Two-electron density-matrix bounds for chlorine nitrate (NClO₃), (12e, 11o)

The model geometry is planar Cs, with these bond lengths in Å: Cl–O1 1.69; N–O1 1.44; N–O2 1.17; N–O3 1.17. Angles: O2–N–O1 110°, O3–N–O1 116°, Cl–O1–N 116°. Dihedral: O2–N–O1–Cl 180°. H is the Coulomb Hamiltonian of 12 electrons in the 11 natural orbitals of a ¹A′ CASSCF/cc-pVDZ solution, with 18 inner orbitals (15 a′, 3 a″) kept full. This finite model is defined by its integrals in double precision, and its lower bounds say nothing about the continuum.

Orbitals (Cs labels; main atomic weights):
1 (a′): σ(N–O2, N–O3); N 2s 42%, O3 2p 27%
2 (a″): π(N–O2, N–O3); N 2p 54%, O3 2p 23%
3 (a′): σ(N–O2, N–O3); N 2p 39%, O2 2p 31%
4 (a′): σ(N–O1); O1 2p 55%, N 2p 32%
5 (a′): σ(Cl–O1); O1 2p 57%, Cl 3p 40%
6 (a″): nonbonding π; O2 2p 50%, O3 2p 49%
7 (a″): π*(N–O2, N–O3); N 2p 44%, O2 2p 27%
8 (a′): σ*(Cl–O1); Cl 3p 40%, O1 2p 25%, O1 2s 8%
9 (a′): σ*(Cl–O1, N–O1); O1 2p 39%, N 2s 22%, Cl 3p 13%
10 (a′): σ*(N–O2, N–O3); N 2p 29%, O2 2p 19%, N 2s 18%
11 (a′): σ*(N–O2, N–O3); N 2p 43%, O3 2p 18%, O2 2p 16%

The determinant Φ with occupations |22222200000⟩ lies at −738.2962 hartree. E is H's lowest singlet eigenvalue, in millihartree (mEh) from there, and −E will be called the correlation energy. How closely does each positivity condition bound E, and what does it forbid?

Energy bounds are rounded outwards (lower ones down, upper ones up). The gaps and percentages that follow come from the printed numbers, and are rounded down where marked ≥.

⟨H⟩ is linear in the one- and two-electron density matrices (the moments), so its minimum under conditions that every state obeys is a lower bound, here certified in interval arithmetic. The minimizing moments are called the optimum. With annihilators a, occupations n = a†a and their total N, ⟨B†B⟩ ≥ 0 for any linear combination B of monomials aa (D), a†a† (Q) or a†a (G). For aaa (T1) or a†aa (T2), the three-electron terms cancel in ⟨B†B + BB†⟩ ≥ 0. The moments are spin-invariant, and obey the sum rules ⟨X(N − 12)⟩ = ⟨XS_z⟩ = 0 for X = 1 or a†a. So the 12 electrons form 21 singlet and 45 triplet pairs, and the 10 holes 15 and 30. The 2,041 distinct moments fill blocks of these sizes.
operators | A′ | A″
D, Q, spin 0 | 42 | 24
D, Q, spin 1 | 31 | 24
G, spin 0 | 73 | 48
G, spin 1 | 73 | 48
T1, spin 1/2 | 240 | 200
T1, spin 3/2 | 80 | 85
T2, spin 1/2 | 728 | 603
T2, spin 3/2 | 320 | 285

H couples Φ by V = 168 mEh to a function with occupations |22222020000⟩ that lies Δ = 789 above it, so those two alone reach about Δ/2 − √(V² + Δ²/4) = −34. Full CI (30,744 ¹A′ functions) gives a state Ψ with the leading weights |22222200000⟩ 0.888, |22222020000⟩ 0.024, |22220202000⟩ 0.013, |22220201100⟩ 0.0059, |22202200200⟩ 0.0059, |22122110010⟩ 0.0056 and occupations 1.982, 1.974, 1.972, 1.956, 1.949, 1.934, 0.092, 0.054, 0.043, 0.025, 0.021. Ψ proves E ≤ −212.873 and is numerically exact, so a lower bound's gap to that is its own slack. Among cheaper upper bounds, CISD (268 functions) gives −193.8, CISDT (1,780 functions) gives −197.8 and CISDTQ (6,862 functions) gives −212.01.

In the ladder, Pauli caps each spin orbital at one electron. An eigenvalue is the least value of a condition's mean square over B with coefficients of norm 1, and the last column has those below −10⁻⁵ of the next two conditions, at each optimum.
conditions | E ≥ | gap | gap over −E | seconds | eigenvalues
D | −10590 | 10377.127 | 4875% | 2.6 | Q −4.8, G −29
D+Pauli | −7933 | 7720.127 | 3627% | 2.5 | Q −1.0, G −8.0
DQ | −2052 | 1839.127 | 864% | 2.4 | G −3.2, T1 −0.49
DG | −260.5 | 47.627 | 22% | 3.5 | Q −0.059, T1 −0.054
DQG | −243.3 | 30.427 | 14% | 3.9 | T1 −0.010, T2 −0.016
DQG+T1 | −224.87 | 11.997 | 5.6% | 13 | T2 −0.0058
DQG+T2 | −214.149 | 1.276 | 0.60% | 149 | –
DQG+T1+T2 | −214.149 | 1.276 | 0.60% | 148 | –

D alone lets orbital 3 [σ(N–O2, N–O3)] hold 5.52 electrons, and Pauli closes 26% of the D gap.

The D+Pauli optimum violates Q, for example on orbital 1 [σ(N–O2, N–O3)]. For B = a†₁↑a†₁↓, B†B = (1−n₁↑)(1−n₁↓) = 1 − n₁↑ − n₁↓ + n₁↑n₁↓ has the mean 0.002 in Ψ, but −0.984 in that optimum. In all, Q closes 76% of the D+Pauli gap. Imposing this inequality alone gives E ≥ −7878, or 0.9% of the gain from Q.

The DQ optimum violates G, for example on orbitals 2 [π(N–O2, N–O3)], 5 [σ(Cl–O1)] and 7 [π*(N–O2, N–O3)]. Take B₁ = a†₂↑a₅↓ and B₂ = a†₇↑a₅↓.
rounded mean of | Ψ | DQ
B₁†B₁ = (1−n₂↑)n₅↓ = n₅↓ − n₂↑n₅↓ | 0.013 | 0.050
B₂†B₂ = n₅↓(1−n₇↑) = n₅↓ − n₅↓n₇↑ | 0.930 | −0.063
B₁†B₂ = −n₅↓a†₇↑a₂↑ | 0.000 | −0.435
The last column's −0.063 for B₂ is already impossible, and the cross term makes it worse. For B = B₁ + B₂, ⟨B†B⟩ = 0.050 − 0.063 − 2×0.435 = −0.883, against 0.943 in Ψ. In all, G closes 98% of the DQ gap. Imposing this 2×2 block alone gives E ≥ −2049, or 0.2% of the gain from G. All of G on these 3 orbitals gives E ≥ −2045, or 0.4% of that gain.

The DG optimum violates Q, for example on orbitals 6 [nonbonding π] and 7 [π*(N–O2, N–O3)]. Take B₁ = a†₇↑a†₇↓ and B₂ = a†₆↑a†₆↓.
rounded mean of | Ψ | DG
B₁†B₁ = (1−n₇↑)(1−n₇↓) = 1 − n₇↑ − n₇↓ + n₇↑n₇↓ | 0.942 | 0.928
B₂†B₂ = (1−n₆↑)(1−n₆↓) = 1 − n₆↑ − n₆↓ + n₆↑n₆↓ | 0.027 | 0.021
B₁†B₂ = a₇↓a₇↑a†₆↑a†₆↓ = a†₆↑a†₆↓a₇↓a₇↑ | −0.156 | −0.186
In the last column the cross term's size exceeds the Cauchy–Schwarz limit √(0.928×0.021) = 0.140. For B = B₁ + 4B₂, ⟨B†B⟩ = 0.928 + 16×0.021 − 8×0.186 = −0.224, against 0.126 in Ψ. In all, Q closes 36% of the DG gap. Imposing this 2×2 block alone gives E ≥ −260.0, or 2.9% of the gain from Q. All of Q on these 2 orbitals gives E ≥ −260.0, or 2.9% of that gain.

The DQG optimum violates T1, for example on orbitals 2 [π(N–O2, N–O3)], 6 [nonbonding π] and 7 [π*(N–O2, N–O3)]. Take B₁ = a₆↓a₆↑a₂↑ and B₂ = a₇↓a₇↑a₂↑ (braces are anticommutators).
rounded mean of | Ψ | DQG
{B₁†, B₁} = n₂↑n₆↑n₆↓ + (1−n₂↑)(1−n₆↑)(1−n₆↓) = 1 − n₂↑ − n₆↑ − n₆↓ + n₂↑n₆↑ + n₂↑n₆↓ + n₆↑n₆↓ | 0.948 | 0.943
{B₂†, B₂} = n₂↑n₇↑n₇↓ + (1−n₂↑)(1−n₇↑)(1−n₇↓) | 0.028 | 0.028
{B₁†, B₂} = [n₂↑ + (1−n₂↑)]a†₆↑a†₆↓a₇↓a₇↑ = a†₆↑a†₆↓a₇↓a₇↑ | −0.156 | −0.171
In the last column the cross term's size exceeds the Cauchy–Schwarz limit √(0.943×0.028) = 0.162. For B = B₁ + 5B₂, ⟨B†B + BB†⟩ = 0.943 + 25×0.028 − 10×0.171 = −0.067, against 0.088 in Ψ. In all, T1 closes 61% of the DQG gap. Imposing this 2×2 block alone gains next to nothing. All of T1 on these 3 orbitals gives E ≥ −243.0, or 1.6% of the gain from T1.

The DQG optimum violates T2, for example on orbitals 5 [σ(Cl–O1)], 7 [π*(N–O2, N–O3)], 8 [σ*(Cl–O1)] and 9 [σ*(Cl–O1, N–O1)]. Take B₁ = a†₇↓a₉↑a₅↑ and B₂ = a†₇↓a₈↑a₅↑.
rounded mean of | Ψ | DQG
{B₁†, B₁} = n₅↑(1−n₇↓)n₉↑ + (1−n₅↑)n₇↓(1−n₉↑) = n₇↓ − n₅↑n₇↓ + n₅↑n₉↑ − n₇↓n₉↑ | 0.0140 | 0.0117
{B₂†, B₂} = n₅↑(1−n₇↓)n₈↑ + (1−n₅↑)n₇↓(1−n₈↑) | 0.0059 | 0.0013
{B₁†, B₂} = [n₅↑(1−n₇↓) − (1−n₅↑)n₇↓]a†₉↑a₈↑ = (n₅↑ − n₇↓)a†₉↑a₈↑ | −0.0085 | −0.0096
In the last column the cross term's size exceeds the Cauchy–Schwarz limit √(0.0117×0.0013) = 0.0039. For B = B₁ + B₂, ⟨B†B + BB†⟩ = 0.0117 + 0.0013 − 2×0.0096 = −0.0062, against 0.0029 in Ψ. In all, T2 closes 96% of the DQG gap. Imposing this 2×2 block alone gives E ≥ −243.1, or 0.7% of the gain from T2. All of T2 on these 4 orbitals gives E ≥ −243.1, or 0.7% of that gain.

The DQG+T1 optimum violates T2, for example on orbitals 5 [σ(Cl–O1)], 6 [nonbonding π], 8 [σ*(Cl–O1)] and 9 [σ*(Cl–O1, N–O1)]. Take B₁ = a†₆↓a₉↑a₅↑ and B₂ = a†₆↓a₈↑a₅↑.
rounded mean of | Ψ | DQG+T1
{B₁†, B₁} = n₅↑(1−n₆↓)n₉↑ + (1−n₅↑)n₆↓(1−n₉↑) = n₆↓ − n₅↑n₆↓ + n₅↑n₉↑ − n₆↓n₉↑ | 0.01952 | 0.01858
{B₂†, B₂} = n₅↑(1−n₆↓)n₈↑ + (1−n₅↑)n₆↓(1−n₈↑) | 0.00552 | 0.00520
{B₁†, B₂} = [n₅↑(1−n₆↓) − (1−n₅↑)n₆↓]a†₉↑a₈↑ = (n₅↑ − n₆↓)a†₉↑a₈↑ | −0.00978 | −0.00996
In the last column the cross term's size exceeds the Cauchy–Schwarz limit √(0.01858×0.00520) = 0.00983. For B = B₁ + 2B₂, ⟨B†B + BB†⟩ = 0.01858 + 4×0.00520 − 4×0.00996 = −0.00046, against 0.00248 in Ψ. In all, T2 closes 89% of the DQG+T1 gap. Imposing this 2×2 block alone gains next to nothing. All of T2 on these 4 orbitals gains next to nothing.

The optima's moments, here and above, are uncertified. In this selection, n with no arrow counts both spins, and S is an orbital's spin.
rounded mean of | Ψ | DQG+T1+T2 | DQG+T1 | DQG | DQ
n₁ | 1.982 | 1.981 | 1.980 | 1.975 | 1.446
n₂ | 1.974 | 1.973 | 1.969 | 1.962 | 1.244
n₃ | 1.972 | 1.971 | 1.970 | 1.969 | 1.304
n₄ | 1.956 | 1.955 | 1.951 | 1.950 | 1.283
n₅ | 1.949 | 1.948 | 1.945 | 1.944 | 1.018
n₆ | 1.934 | 1.933 | 1.925 | 1.918 | 1.247
n₇ | 0.092 | 0.093 | 0.100 | 0.107 | 1.004
n₈ | 0.054 | 0.055 | 0.061 | 0.064 | 1.000
n₉ | 0.043 | 0.044 | 0.049 | 0.053 | 0.993
n₁₀ | 0.025 | 0.026 | 0.028 | 0.032 | 0.760
n₁₁ | 0.021 | 0.021 | 0.022 | 0.027 | 0.700
a†₇↑a†₇↓a₆↓a₆↑ | −0.156 | −0.156 | −0.164 | −0.171 | −0.004
a†₈↑a†₈↓a₅↓a₅↑ | −0.118 | −0.118 | −0.121 | −0.124 | 0.001
a†₉↑a†₉↓a₄↓a₄↑ | −0.080 | −0.080 | −0.081 | −0.089 | −0.041
S₈·S₉ | −0.009 | −0.009 | −0.010 | −0.009 | −0.025
S₆·S₇ | −0.008 | −0.008 | −0.007 | −0.009 | 0.005

So −214.149 ≤ E ≤ −212.873. CISD provably holds at least 193.8/243.3 ≥ 79.6% of the correlation energy by DQG, and 193.8/214.149 ≥ 90.4% by DQG+T1+T2.